Which operators carry a lower bound: one C=C bond and one C–C σ bond of the molecule CC=C(C)O with its C3–C4 bond stretched to 2.65 Å

The molecule C₄H₈O (SMILES CC=C(C)O, with its heavy atoms numbered from the left), with its C3–C4 bond stretched from 1.50 to 2.65 Å. Bond lengths in Å: C2–C3 1.33. We keep 6 electrons in 6 localized RHF/6-31G orbitals, and freeze the other 34. Filled in the mean field: 1 = σ(C2–C3), 2 = σ(C3–C4), 3 = π(C2–C3). Empty: 4 = π*(C2–C3), 5 = σ*(C3–C4), 6 = σ*(C2–C3).

Let a_p and b_p remove an up and a down electron from orbital p, and E_pq = a_p†a_q + b_p†b_q. Then H = Σ h_pq E_pq + ½ Σ (pq|rs) (E_pq E_rs − δ_qr E_ps) is defined by these rounded integrals, with h_pq = h_qp and (pq|rs) = (qp|rs) = (rs|pq). Any others are set to zero. That can drop small repulsion integrals, apart from their mean field, which we add to h. With that and the rounding, this H is only a model of the active space. Energies are in millihartree.
h11 = −3309, h22 = −2116, h33 = −2406, h44 = −2158, h55 = −1805, h66 = −1962, h12 = −93, h15 = 64, h16 = 114, h25 = −489, h26 = 74, h34 = 153, h56 = 51
(11|11) = 756, (11|22) = 344, (11|33) = 519, (11|44) = 517, (11|55) = 325, (11|66) = 682, (22|22) = 459, (22|33) = 303, (22|44) = 335, (22|55) = 443, (22|66) = 345, (33|33) = 461, (33|44) = 464, (33|55) = 283, (33|66) = 504, (44|44) = 496, (44|55) = 314, (44|66) = 522, (55|55) = 478, (55|66) = 327, (66|66) = 669
(12|12) = 16, (13|13) = 67, (14|14) = 27, (15|15) = 18, (16|16) = 143, (23|23) = 14, (24|24) = 22, (25|25) = 162, (26|26) = 17, (34|34) = 137, (35|35) = 9, (36|36) = 28, (45|45) = 16, (46|46) = 41, (56|56) = 17
(11|12) = −4, (11|15) = −44, (11|16) = −12, (11|25) = 131, (11|26) = −34, (11|34) = −11, (11|56) = −7, (22|12) = 22, (22|15) = 22, (22|16) = −61, (22|25) = 50, (22|26) = 9, (22|34) = −83, (22|56) = 8, (33|12) = 3, (33|15) = −21, (33|16) = 8, (33|25) = 101, (33|26) = −21, (33|34) = 12, (33|56) = −5, (44|12) = 8, (44|15) = −16, (44|16) = −16, (44|25) = 123, (44|26) = −15, (44|34) = −19, (44|56) = 2, (55|12) = 12, (55|15) = 21, (55|16) = −58, (55|25) = −5, (55|26) = 10, (55|34) = −75, (55|56) = 10, (66|12) = −4, (66|15) = −37, (66|16) = 2, (66|25) = 133, (66|26) = −27, (66|56) = −2
(12|15) = 14, (12|16) = −19, (12|25) = 20, (12|26) = −6, (12|34) = −19, (12|56) = −7, (13|14) = −8, (13|23) = 10, (13|24) = −20, (13|35) = 4, (13|36) = 2, (13|45) = −14, (13|46) = 48, (14|23) = −11, (14|24) = 11, (14|35) = −8, (14|36) = 26, (14|45) = 8, (14|46) = −7, (15|16) = −11, (15|25) = −4, (15|26) = −4, (15|34) = −13, (15|56) = −7, (16|25) = −40, (16|26) = −13, (16|34) = 107, (16|56) = −20, (23|24) = −17, (23|35) = 11, (23|36) = −8, (23|45) = −14, (23|46) = 7, (24|35) = −13, (24|36) = 5, (24|45) = 18, (24|46) = −14, (25|34) = −48, (25|56) = 10, (26|34) = −14, (26|56) = 15, (34|56) = −18, (35|36) = −5, (35|45) = −11, (35|46) = 3, (36|45) = 3, (45|46) = −9

E₀ is the lowest energy of this finite-basis H for 6 electrons with total spin 0. ⟨H⟩ is linear in the moments γ_pq = ⟨E_pq⟩ and Γ(pq|rs) = ⟨E_pq E_rs⟩ − δ_qr γ_ps, the spin-free one- and two-electron reduced density matrices (RDMs). As H is real, we can take the state to be real, with γ_pq = γ_qp and Γ(pq|rs) = Γ(rs|pq) = Γ(qp|sr). Minimizing ⟨H⟩ over all values of the moments that meet a chosen set of necessary conditions is a semidefinite program, and gives a lower bound (the variational 2-RDM method, or bootstrap).

Our operators are the excitations E_pq, the triplet excitations M_pq = √6 b_p†a_q, the singlet pairs S_pq = b_q a_p + b_p a_q, the triplet pairs T_pq = √6 a_q a_p, the hole pairs S† and T†, and c_p = √2 a_p and c†. The square roots only clear fractions. Averaging a state over all directions of its spin leaves γ and Γ unchanged, so we always do so, for trial states too. Then γ and Γ determine the averages of our operators' products. Normal ordering gives
⟨E_pq†E_rs⟩ = δ_pr γ_qs + Γ(qp|rs)
⟨M_pq†M_rs⟩ = 3δ_pr γ_qs − Γ(qp|rs) − 2Γ(qs|rp)
⟨S_pq†S_rs⟩ = Γ(pr|qs) + Γ(ps|qr)
For holes, add 2δ_pq w_rs + 2δ_rs w_pq − δ_ps w_rq − δ_rq w_ps to each Γ(pq|rs), where w = δ − γ.

The N-representability conditions that we impose are:
- Sum rules, two for the number of electrons and one for the total spin: Σ γ_pp = 6, Σ_r Γ(pq|rr) = 5γ_pq and Σ_r Γ(pr|rq) = −γ_pq.
- Box bounds: 0 ≤ γ_pp ≤ 2, 0 ≤ Γ(pp|qq) ≤ 4, and any other γ is within ±1 and Γ within ±2.
- ⟨A†A⟩ ≥ 0 for each single operator A above.
- The square O†O has ⟨O†O⟩ ≥ 0 for every real combination O of the operators in a chosen basis, so that their moment matrix ⟨A†B⟩ is positive semidefinite. It has a block for each type of operator, and the constant 1 counts as type E. Complete blocks give the P (S, T), Q (S†, T†) and G (E, M) conditions.

This H is small enough to diagonalize, so we do that first. To make a trial state, we take the main kets of the exact lowest state, and optimize and round their amplitudes. This trial state, which we don't normalize, gives an upper bound. In its kets, pq creates the singlet pair a_p†b_q† + a_q†b_p†, and pp creates a_p†b_p†.
ψ = 200|11 22 33⟩ − 61|11 33 55⟩ − 33|11 22 44⟩ + 11|11 44 55⟩ − 10|11 23 45⟩ − 10|22 33 66⟩ − 8|11 25 33⟩ − 5|11 22 34⟩ + 5|13 22 46⟩ − 5|16 22 34⟩ − 4|12 33 55⟩ − 3|11 22 66⟩ − 3|11 33 44⟩ + 3|11 33 56⟩ + 3|22 44 66⟩ + 3|33 55 66⟩ + 2|11 25 44⟩ + 2|11 26 34⟩ + 2|11 34 55⟩ − 2|13 22 45⟩ + 2|16 25 33⟩ + 2|16 34 55⟩ − 2|22 33 44⟩ − 2|22 33 55⟩ − |11 34 56⟩ − |12 33 66⟩ + |13 24 55⟩ − |13 46 55⟩ + |15 26 33⟩ − |16 25 44⟩ + |22 33 56⟩ + |23 45 66⟩
Its energy is U ≈ −9622.218, and its correlation energy, counted from its first ket, is 106. The orbitals hold 1.99, 1.82, 1.93, 0.07, 0.18 and 0.01 electrons. By the gap we mean U minus the lower bound, and by a gain or loss a rise or fall of the lower bound. We also use E₀ to judge our progress and decide when to stop.

We start with all 157 operators in the basis. The bound is then −9630.40, and the gap is 8.18. Adding the T1 and T2 conditions as well, ⟨O†O + OO†⟩ ≥ 0 for every cubic O, would leave 1.431. The question is which of our operators the bound needs, if we let the gap grow to a limit of about 47. Choices are made before rounding, and ties or very near ties are broken arbitrarily. Gains, losses and computed bounds follow from the rounded gaps, so a very small gain or loss shows as zero. Moments, matrix entries, weights and other diagnostics are each rounded from unrounded values, so they can disagree in the last digits, or show as zero when small. Numbers are computed in floating point unless they are called proved. Proved bounds are rounded outwards, and the windows between them come from the printed numbers, as do percentages. By the minimizer we mean the optimal moments, taken near their analytic centre if they aren't unique.

Leaving aside the smallest blocks:
block | operators | gap without it | gap with no other block
E | 37 | 224.5 | 74.4
M | 36 | 13.53 | 899
S | 21 | 10.74 | 3520
S† | 21 | 11.31 | 3453
T | 15 | 8.41 | 10139
T† | 15 | 8.31 | 10022

The dual solution is a certificate: it writes ⟨H⟩ as the bound plus nonnegative terms, such as weighted squares. A term's slack is its value in ψ, so the slacks add up to the gap and show where the bound, or ψ, falls short. In a tight certificate, an operator's square can therefore have a large weight only if the operator nearly annihilates ψ. A certificate's split into squares isn't unique, so squares that we quote in different places can come from different splits.

These are some of the certificate's main squares:
weight | operator | slack
524 | E16 + 0.25 E34 − 0.17 E22 + 0.48 + … | 0.7
314 | E55 + 0.97 E22 − 0.42 E25 − 2.81 + … | 0.5
148 | E34 − 0.32 E25 + 0.31 E33 − 0.52 + … | 0.6
92 | M16 + 0.26 M34 − 0.1 M15 − 0.1 M22 + … | 0.2
59 | M22 + 0.72 M55 + 0.66 M33 + 0.5 M44 + … | 0.7
51 | E25 + 0.85 E44 + 0.74 E33 − 1.62 + … | 0.5
24 | M25 − 0.31 M52 + 0.26 M55 + 0.16 M44 + … | 0.2
Since E16 takes an electron from the nearly empty σ*(C2–C3), it nearly annihilates ψ, and its square averages to only 0.017 there.
The sum E22 + E55 counts the electrons in σ(C3–C4) and σ*(C3–C4) together, and that number fluctuates much less than its parts: its variance is 0.0032 in ψ, against 0.32 for E55 alone.
Since E34 puts an electron into the nearly full π(C2–C3), it nearly annihilates ψ, and its square averages to only 0.072 there.

We first remove the whole of blocks T†, c and c†, which leaves a gap of 8.31. We then try removing each operator in turn, and drop E66, M42, M45, M66, S12, S14, S15, S26, S35, S36, S56, S14†, S15†, S24†, S26†, S35†, S36†, T12, T13, T14, T23, T24, T26, T35, T36, T45, T46 and T56, which add little. That leaves a gap of 8.54. From here we remove one operator at a time. Removing an operator is like adding an infinite ε to its diagonal entry in the moment matrix. As ε grows, the bound falls at the rate Z, the operator's diagonal entry in the certificate's Gram matrix. But Z shrinks as other operators take over, at first over the range r = −Z/(dZ/dε). So Zr is a rough guide to the loss. It is usually too low, and far too low if the others can't take over fully. One extra solve gives Z and r for every operator, from the interior-point solver's Hessian on the central path at a barrier weight of gap/200. The first time, we try every removal by solving again. After that we try the four with the least Zr, five at random, and those that lost least when last tried. We take the one that loses least, and the tables show it with a random sample of the others that we tried.

Next we remove these, with the gap after each: E11 → 8.56; S46† → 8.59; S13† → 8.63; M62 → 8.69; S23† → 8.71; S45† → 8.71; S24 → 8.76; M32 → 8.80; S16 → 8.89; S34 → 8.93.

With 92 operators left, the gap is 8.93. We try 14 removals, and show 5.
operator | Z | r | Zr | loss
E35 | 7.6 | 0.027 | 0.21 | 0.43
M21 | 0.26 | 0.37 | 0.10 | 0.13
M23 | 0.29 | 0.37 | 0.11 | 0.10
S23 | 0.19 | 0.49 | 0.093 | 0.16
S25† | 22 | 0.013 | 0.29 | 0.98
We remove M23, which moves an electron from π(C2–C3) to σ(C3–C4) and flips its spin.

With 91 operators left, the gap is 9.03. We try 11 removals, and show 8.
operator | Z | r | Zr | loss
M21 | 0.26 | 0.36 | 0.094 | 0.12
M34 | 19 | 0.061 | 1.2 | 2.36
M54 | 0.64 | 0.17 | 0.11 | 0.11
M63 | 0.12 | 2.2 | 0.26 | 0.33
S13 | 0.20 | 0.47 | 0.094 | 0.10
S22 | 1.4 | 0.19 | 0.27 | 1.74
S46 | 17 | 0.0057 | 0.10 | 0.15
T15 | 0.27 | 0.38 | 0.10 | 0.13
We remove S13, which takes a singlet pair from σ(C2–C3) and π(C2–C3).
The new minimizer has Γ(45|64) = 0.012 (0.000 in ψ; coefficient −18 in ⟨H⟩, counting every term with this moment) and Γ(45|54) = −0.008 (0.003 in ψ; coefficient 16 in ⟨H⟩). For A = S46, B = S45, C = S13 and D = S23,
⟨A†A⟩ = Γ(44|66) + Γ(46|64) = 0.0151
⟨A†B⟩ = Γ(44|56) + Γ(45|64) = 0.0058, ⟨B†B⟩ = Γ(44|55) + Γ(45|54) = 0.036
⟨A†C⟩ = Γ(14|36) + Γ(16|34) = −0.162, ⟨B†C⟩ = Γ(14|35) + Γ(15|34) = 0.035, ⟨C†C⟩ = Γ(11|33) + Γ(13|31) = 1.91
⟨A†D⟩ = Γ(24|36) + Γ(26|34) = −0.008, ⟨B†D⟩ = Γ(24|35) + Γ(25|34) = 0.239, ⟨C†D⟩ = Γ(12|33) + Γ(13|32) = 0.02, ⟨D†D⟩ = Γ(22|33) + Γ(23|32) = 1.75
So O = A − 0.9B + 0.1C + 0.1D has ⟨O†O⟩ = −0.013, against 0.0057 in ψ.

Next we remove these, with the gap after each: S46 → 9.19; S23 → 9.21; S45 → 9.21; M54 → 9.30; M24 → 9.38; M13 → 9.44; M11 → 9.50; M31 → 9.57; M64 → 9.62; M53 → 9.70; T15 → 9.80.

With 79 operators left, the gap is 9.80. We try 11 removals, and show 8.
operator | Z | r | Zr | loss
M35 | 1.7 | 0.067 | 0.11 | 0.12
M51 | 0.043 | 3.1 | 0.13 | 0.21
M55 | 40 | 0.032 | 1.3 | 1.44
M61 | 0.49 | 3.0 | 1.5 | 2.34
M65 | 0.32 | 0.44 | 0.14 | 0.24
S25 | 11 | 0.012 | 0.13 | 0.74
S33† | 9.2 | 0.037 | 0.34 | 1.20
T16 | 53 | 0.010 | 0.53 | 0.53
We remove M35, which moves an electron from σ*(C3–C4) to π(C2–C3) and flips its spin.
The new minimizer has Γ(33|55) = 0.383 (0.34 in ψ), Γ(13|54) = 0.020 (0.000 in ψ; coefficient −28 in ⟨H⟩), Γ(11|44) = 0.161 (0.135 in ψ), γ44 = 0.087, γ55 = 0.198, Γ(14|41) = −0.084, Γ(14|53) = −0.004 and Γ(35|53) = −0.177. For O = M35 + 0.8 M14,
⟨O†O⟩ = [3γ55 − 2Γ(33|55) − Γ(35|53)] + 0.64[3γ44 − 2Γ(11|44) − Γ(14|41)] − 1.6[2Γ(13|54) + Γ(14|53)] = 0.005 + 0.015 − 0.058 = −0.038, against 0.043 in ψ.

With 78 operators left, the gap is 9.92. We try 10 removals, and show 7.
operator | Z | r | Zr | loss
E62 | 0.32 | 1.7 | 0.54 | 1.03
M21 | 0.39 | 0.39 | 0.15 | 0.20
M63 | 0.089 | 2.0 | 0.18 | 0.11
M65 | 0.31 | 0.44 | 0.14 | 0.21
S25 | 11 | 0.011 | 0.12 | 0.70
S33 | 0.53 | 1.1 | 0.58 | 1.04
S56† | 0.11 | 1.3 | 0.14 | 0.14
We remove M63, which moves an electron from π(C2–C3) to σ*(C2–C3) and flips its spin.
The new minimizer has Γ(11|44) = 0.168 (0.135 in ψ). For A = M14 and B = M63,
⟨A†A⟩ = 3γ44 − 2Γ(11|44) − Γ(14|41) = 0.010
⟨A†B⟩ = −Γ(14|36) − 2Γ(16|34) = 0.34, ⟨B†B⟩ = 3γ33 − 2Γ(33|66) − Γ(36|63) = 5.72
So O = A − 0.06B has ⟨O†O⟩ = −0.010, against 0.0030 in ψ.

Next we remove M14, which leaves a gap of 10.11.

With 76 operators left, the gap is 10.11. We try 10 removals, and show 5.
operator | Z | r | Zr | loss
M41 | 0.059 | 2.4 | 0.14 | 0.19
M51 | 0.042 | 3.1 | 0.13 | 0.21
M65 | 0.31 | 0.45 | 0.14 | 0.21
S33 | 0.63 | 1.2 | 0.76 | 1.55
S56† | 0.11 | 1.2 | 0.13 | 0.13
We remove S56†, which puts a singlet pair into σ*(C3–C4) and σ*(C2–C3).

With 75 operators left, the gap is 10.24. We try 10 removals, and show 8.
operator | Z | r | Zr | loss
E34 | 173 | 0.22 | 38 | 134.5
E41 | 0.21 | 1.3 | 0.27 | 0.39
E64 | 31 | 0.054 | 1.7 | 2.47
M21 | 0.40 | 0.39 | 0.16 | 0.20
M41 | 0.059 | 2.5 | 0.15 | 0.18
M65 | 0.35 | 0.45 | 0.16 | 0.23
S25 | 10 | 0.012 | 0.12 | 0.66
S66† | 0.31 | 1.9 | 0.59 | 0.92
We remove M41, which moves an electron from σ(C2–C3) to π*(C2–C3) and flips its spin.
The new minimizer has Γ(34|66) = −0.014 (0.000 in ψ; coefficient 0 in ⟨H⟩) and Γ(33|66) = 0.023 (0.019 in ψ). For A = M36, B = M46 and C = M41,
⟨A†A⟩ = 3γ66 − 2Γ(33|66) − Γ(36|63) = 0.018
⟨A†B⟩ = −2Γ(34|66) − Γ(36|64) = 0.026, ⟨B†B⟩ = 3γ66 − 2Γ(44|66) − Γ(46|64) = 0.038
⟨A†C⟩ = −Γ(14|36) − 2Γ(16|34) = 0.35, ⟨B†C⟩ = 3γ16 − Γ(14|46) − 2Γ(16|44) = 0.01, ⟨C†C⟩ = 3γ11 − 2Γ(11|44) − Γ(14|41) = 5.68
So O = A − 0.5B − 0.06C has ⟨O†O⟩ = −0.019, against 0.0089 in ψ.

Next we remove these, with the gap after each: M21 → 10.62; M65 → 10.81.

With 72 operators left, the gap is 10.81. We try 10 removals, and show 7.
operator | Z | r | Zr | loss
E51 | 0.33 | 1.6 | 0.53 | 0.86
E54 | 24 | 0.064 | 1.5 | 3.54
E56 | 49 | 0.025 | 1.2 | 3.92
M26 | 4.3 | 0.037 | 0.16 | 0.32
M36 | 7.1 | 0.076 | 0.54 | 43.8
M51 | 0.049 | 3.3 | 0.16 | 0.24
S25 | 12 | 0.012 | 0.14 | 0.71
We remove M51, which moves an electron from σ(C2–C3) to σ*(C3–C4) and flips its spin.

Next we remove T25, which leaves a gap of 11.31.

With 70 operators left, the gap is 11.31. We try 11 removals, and show 9.
operator | Z | r | Zr | loss
E41 | 0.21 | 1.4 | 0.29 | 0.37
E51 | 0.38 | 1.8 | 0.68 | 1.24
M26 | 4.9 | 0.039 | 0.19 | 0.36
S11 | 0.20 | 1.8 | 0.36 | 0.55
S55 | 15 | 0.023 | 0.35 | 1.29
S12† | 15 | 0.014 | 0.21 | 0.33
S16† | 12 | 0.020 | 0.24 | 56.2
S34† | 13 | 0.035 | 0.46 | 0.95
S55† | 1.4 | 0.20 | 0.28 | 1.46
We remove S12†, which puts a singlet pair into σ(C2–C3) and σ(C3–C4).
The new minimizer has Γ(11|22) = 3.581 (3.608 in ψ) and Γ(13|24) = 0.019 (0.000 in ψ; coefficient −40 in ⟨H⟩). For A = S12†, B = S34† and C = S44†,
⟨A†A⟩ = 2 − γ11 − γ22 + Γ(11|22) + Γ(12|21) = 0.007
⟨A†B⟩ = Γ(13|24) + Γ(14|23) = 0.016, ⟨B†B⟩ = 2 − γ33 − γ44 + Γ(33|44) + Γ(34|43) = 0.017
⟨A†C⟩ = 2Γ(14|24) = −0.15, ⟨B†C⟩ = −2γ34 + 2Γ(34|44) = 0.09, ⟨C†C⟩ = 4 − 4γ44 + 2Γ(44|44) = 3.79
So O = A − 0.7B + 0.06C has ⟨O†O⟩ = −0.019, against 0.017 in ψ.

Next we remove these, with the gap after each: M12 → 12.03; T16 → 12.42; T34 → 12.42; S11 → 13.09; M15 → 13.87; S34† → 14.69; S25 → 15.38; S55 → 15.80; S22 → 16.04.

With 60 operators left, the gap is 16.04. We try 11 removals, and show 6.
operator | Z | r | Zr | loss
E16 | 434 | 0.17 | 74 | 165.1
E45 | 8.6 | 0.21 | 1.8 | 15.7
M25 | 12 | 0.044 | 0.53 | 1.35
M26 | 6.8 | 0.057 | 0.39 | 8.45
M33 | 16 | 0.036 | 0.58 | 0.93
S66 | 10 | 0.024 | 0.24 | 0.29
We remove S66, which takes a singlet pair from σ*(C2–C3).
The new minimizer has Γ(36|36) = −0.11 (−0.03 in ψ; coefficient 28 in ⟨H⟩), Γ(34|34) = −0.36 (−0.32 in ψ; coefficient 137 in ⟨H⟩), Γ(33|33) = 1.90, Γ(44|44) = 0.068, Γ(46|46) = 0.004 and Γ(66|66) = 0.001. For O = S66 + 0.8 S44 + 0.2 S33,
⟨O†O⟩ = 2Γ(66|66) + 1.28Γ(44|44) + 0.08Γ(33|33) + 3.2Γ(46|46) + 0.8Γ(36|36) + 0.64Γ(34|34) = 0.002 + 0.087 + 0.152 + 0.013 − 0.088 − 0.230 = −0.064, against 0.025 in ψ.

Next we remove these, with the gap after each: S33 → 16.34; S44 → 16.34.

With 57 operators left, the gap is 16.34. We try 12 removals, and show 8.
operator | Z | r | Zr | loss
1 | 3118 | 0.0061 | 19 | 109.2
E14 | 109 | 0.071 | 7.7 | 102.3
M25 | 12 | 0.040 | 0.48 | 1.43
M26 | 7.7 | 0.057 | 0.44 | 8.58
M33 | 12 | 0.040 | 0.48 | 0.68
M36 | 7.4 | 0.063 | 0.47 | 43.9
S11† | 32 | 0.046 | 1.5 | 8.55
S16† | 6.0 | 0.032 | 0.19 | 55.9
We remove M33, which flips the spin in π(C2–C3).
The new minimizer has Γ(55|55) = 0.189 (0.170 in ψ) and Γ(44|55) = 0.056 (0.022 in ψ). For A = M55, B = M44, C = M56 and D = M33,
⟨A†A⟩ = 3γ55 − 3Γ(55|55) = 0.048
⟨A†B⟩ = −Γ(44|55) − 2Γ(45|54) = −0.028, ⟨B†B⟩ = 3γ44 − 3Γ(44|44) = 0.070
⟨A†C⟩ = 3γ56 − 3Γ(55|56) = −0.018, ⟨B†C⟩ = −Γ(44|56) − 2Γ(45|64) = −0.023, ⟨C†C⟩ = 3γ66 − 2Γ(55|66) − Γ(56|65) = 0.042
⟨A†D⟩ = −Γ(33|55) − 2Γ(35|53) = −0.025, ⟨B†D⟩ = −Γ(33|44) − 2Γ(34|43) = −0.022, ⟨C†D⟩ = −Γ(33|56) − 2Γ(35|63) = −0.008, ⟨D†D⟩ = 3γ33 − 3Γ(33|33) = 0.060
So O = A + 0.8B + 0.8C + 0.7D has ⟨O†O⟩ = −0.023, against 0.057 in ψ.

With 56 operators left, the gap is 17.02. We try 13 removals, and show 7.
operator | Z | r | Zr | loss
E12 | 69 | 0.052 | 3.6 | 44.4
E14 | 109 | 0.083 | 9.0 | 103.2
E23 | 7.0 | 0.15 | 1.1 | 6.48
M22 | 18 | 0.045 | 0.81 | 1.09
M26 | 7.8 | 0.053 | 0.41 | 8.55
M44 | 5.2 | 0.10 | 0.52 | 0.88
S33† | 16 | 0.12 | 1.9 | 3.40
We remove M44, which flips the spin in π*(C2–C3).
The new minimizer has Γ(45|64) = 0.04 (0.00 in ψ; coefficient −18 in ⟨H⟩) and γ56 = −0.022 (−0.008 in ψ; coefficient 102 in ⟨H⟩). For A = M56, B = M55 and C = M44,
⟨A†A⟩ = 3γ66 − 2Γ(55|66) − Γ(56|65) = 0.042
⟨A†B⟩ = 3γ56 − 3Γ(55|56) = −0.042, ⟨B†B⟩ = 3γ55 − 3Γ(55|55) = 0.06
⟨A†C⟩ = −Γ(44|56) − 2Γ(45|64) = −0.068, ⟨B†C⟩ = −Γ(44|55) − 2Γ(45|54) = −0.051, ⟨C†C⟩ = 3γ44 − 3Γ(44|44) = 0.14
So O = A + 0.8B + 0.6C has ⟨O†O⟩ = −0.067, against 0.053 in ψ.

Next we remove M22, which leaves a gap of 18.53.

With 54 operators left, the gap is 18.53. We try 16 removals, and show 8.
operator | Z | r | Zr | loss
E41 | 0.43 | 1.6 | 0.69 | 1.14
E46 | 120 | 0.072 | 8.6 | 68.5
M25 | 17 | 0.074 | 1.3 | 2.70
M26 | 4.2 | 0.044 | 0.18 | 8.48
S25† | 22 | 0.027 | 0.59 | 1.98
S44† | 1.0 | 2.0 | 2.0 | 4.07
S55† | 2.7 | 0.42 | 1.1 | 4.24
S66† | 0.50 | 2.2 | 1.1 | 1.53
We remove E41, which moves an electron from σ(C2–C3) to π*(C2–C3). That makes S44† matter more: its loss rises from 4.07 to 55.0.
The new minimizer has Γ(14|14) = −0.12 (−0.02 in ψ; coefficient 27 in ⟨H⟩) and Γ(14|24) = −0.10 (0.00 in ψ; coefficient 22 in ⟨H⟩). For A = E14, B = E41, C = E42 and D = E53,
⟨A†A⟩ = γ44 + Γ(14|41) = 0.0108
⟨A†B⟩ = Γ(14|14) = −0.124, ⟨B†B⟩ = γ11 + Γ(14|41) = 1.90
⟨A†C⟩ = Γ(14|24) = −0.104, ⟨B†C⟩ = γ12 + Γ(14|42) = 0.03, ⟨C†C⟩ = γ22 + Γ(24|42) = 1.74
⟨A†D⟩ = Γ(14|35) = 0.082, ⟨B†D⟩ = Γ(14|53) = −0.01, ⟨C†D⟩ = Γ(24|53) = −0.02, ⟨D†D⟩ = γ33 + Γ(35|53) = 1.72
So O = A + 0.06B + 0.06C − 0.05D has ⟨O†O⟩ = −0.0070, against 0.015 in ψ.

With 53 operators left, the gap is 19.67. We try 13 removals, and show 7.
operator | Z | r | Zr | loss
E56 | 72 | 0.042 | 3.0 | 34.5
E64 | 38 | 0.10 | 3.8 | 68.0
M25 | 18 | 0.075 | 1.4 | 2.91
M36 | 7.8 | 0.064 | 0.50 | 43.8
S25† | 22 | 0.026 | 0.57 | 2.06
S55† | 2.6 | 0.39 | 1.0 | 4.06
S66† | 0.59 | 2.4 | 1.4 | 2.21
We remove S25†, which puts a singlet pair into σ(C3–C4) and σ*(C3–C4).
The new minimizer has Γ(23|53) = −0.08 (0.00 in ψ; coefficient 22 in ⟨H⟩). For A = S25†, B = S33† and C = S44†,
⟨A†A⟩ = 2 − γ22 − γ55 + Γ(22|55) + Γ(25|52) = 0.01
⟨A†B⟩ = 2Γ(23|53) = −0.15, ⟨B†B⟩ = 4 − 4γ33 + 2Γ(33|33) = 0.16
⟨A†C⟩ = 2Γ(24|54) = −0.10, ⟨B†C⟩ = 2Γ(34|34) = −0.67, ⟨C†C⟩ = 4 − 4γ44 + 2Γ(44|44) = 3.73
So O = A + 0.9B + 0.2C has ⟨O†O⟩ = −0.26, against 0.023 in ψ.

Next we remove S22†, which leaves a gap of 23.59.

With 51 operators left, the gap is 23.59. We try 16 removals, and show 5.
operator | Z | r | Zr | loss
E13 | 135 | 0.075 | 10 | 18.4
E63 | 0.83 | 3.4 | 2.8 | 4.46
M26 | 7.8 | 0.043 | 0.34 | 9.5
M46 | 8.3 | 0.069 | 0.57 | 43.9
S66† | 0.55 | 2.3 | 1.3 | 1.89
We remove S66†, which puts a singlet pair into σ*(C2–C3).
The new minimizer has Γ(14|14) = −0.18 (−0.02 in ψ; coefficient 27 in ⟨H⟩) and Γ(36|36) = −0.16 (−0.03 in ψ; coefficient 28 in ⟨H⟩). For A = S11†, B = S33†, C = S44† and D = S66†,
⟨A†A⟩ = 4 − 4γ11 + 2Γ(11|11) = 0.057
⟨A†B⟩ = 2Γ(13|13) = 0.058, ⟨B†B⟩ = 4 − 4γ33 + 2Γ(33|33) = 0.144
⟨A†C⟩ = 2Γ(14|14) = −0.369, ⟨B†C⟩ = 2Γ(34|34) = −0.675, ⟨C†C⟩ = 4 − 4γ44 + 2Γ(44|44) = 3.73
⟨A†D⟩ = 2Γ(16|16) = −0.31, ⟨B†D⟩ = 2Γ(36|36) = −0.33, ⟨C†D⟩ = 2Γ(46|46) = 0.02, ⟨D†D⟩ = 4 − 4γ66 + 2Γ(66|66) = 3.91
So O = A + B + 0.3C + 0.2D has ⟨O†O⟩ = −0.071, against 0.13 in ψ.

Next we remove S55†, which leaves a gap of 27.52.

With 49 operators left, the gap is 27.52. We try 14 removals, and show 5.
operator | Z | r | Zr | loss
E23 | 9.2 | 0.30 | 2.8 | 78.4
E63 | 1.6 | 8.8 | 14 | 53.6
M36 | 7.9 | 0.080 | 0.63 | 43.9
M55 | 5.8 | 0.47 | 2.7 | 3.0
S33† | 14 | 0.15 | 2.1 | 3.4
We remove M55, which flips the spin in σ*(C3–C4).

With 48 operators left, the gap is 30.5. We try 12 removals, and show 6.
operator | Z | r | Zr | loss
E45 | 6.9 | 0.58 | 4.0 | 72.1
E55 | 324 | 0.38 | 123 | 1130
M26 | 5.4 | 0.057 | 0.31 | 8.7
M36 | 7.8 | 0.087 | 0.68 | 43.8
M61 | 0.88 | 5.0 | 4.4 | 7.2
S33† | 11 | 0.16 | 1.8 | 3.0
We remove S33†, which puts a singlet pair into π(C2–C3).

Next we remove M61, which leaves a gap of 40.1.

Every removal that we try now would take the gap past our limit, so we stop. A check of all the removals shows that the cheapest, of M56, would raise it to 49.0. We end with these 46 operators, for which the bound is −9662.3 and the gap is 40.1:
Block E: all but E11, E41 and E66
Block M: M16, M25, M26, M34, M36, M43, M46, M52, M56
Block S†: S11†, S16†, S44†

Losses don't add. Two operators that can stand in for each other lose more together than the sum, and two that need each other lose less. We try a random 40 of the 815 pairs that share an orbital or a block. These are the three that lose most relative to the sum, the two that lose least, and two more at random:
A | B | without A | without B | without both
E12 | E51 | 77.7 | 37.7 | 115.3
E13 | E54 | 155.8 | 49.4 | 266
E13 | M34 | 155.8 | 18.1 | 166.3
E16 | E61 | 462 | 276 | 1869
E25 | E43 | 220.5 | 100.9 | 441
M16 | S11† | 15.2 | 105.1 | 121.3
M34 | M43 | 18.1 | 19.3 | 24.6

The sum-of-squares certificate for the conditions that we chose, rounded to rational numbers and verified in exact arithmetic, proves E₀ ≥ −9662.4. These are some of its main squares:
weight | operator | slack
463 | E16 + 0.28 E34 + 0.15 E61 + 0.18 + … | 7.5
286 | E55 + 0.93 E22 + 0.37 E44 − 2.6 + … | 1.7
142 | E34 − 0.31 E25 + 0.22 E33 − 0.31 + … | 1.3
126 | E25 + 0.34 E52 + 0.28 E44 − 0.84 + … | 2.2
66 | M16 + 0.56 M34 − 0.16 M43 − 0.13 M25 + … | 2.3
15 | M25 − 0.34 M52 − 0.28 M56 + 0.03 M34 + … | 0.3
The sum E22 + E55 counts the electrons in σ(C3–C4) and σ*(C3–C4) together, and that number fluctuates much less than its parts: its variance is 0.0032 in ψ, against 0.32 for E22 alone.

With the trial state, we have proved −9662.4 ≤ E₀ ≤ −9622.2, a window of 40.2, or 38% of ψ's correlation energy. Our earlier diagonalization gave E₀ ≈ −9623.4, so the lower bound is off by 39.0 and the upper by 1.2.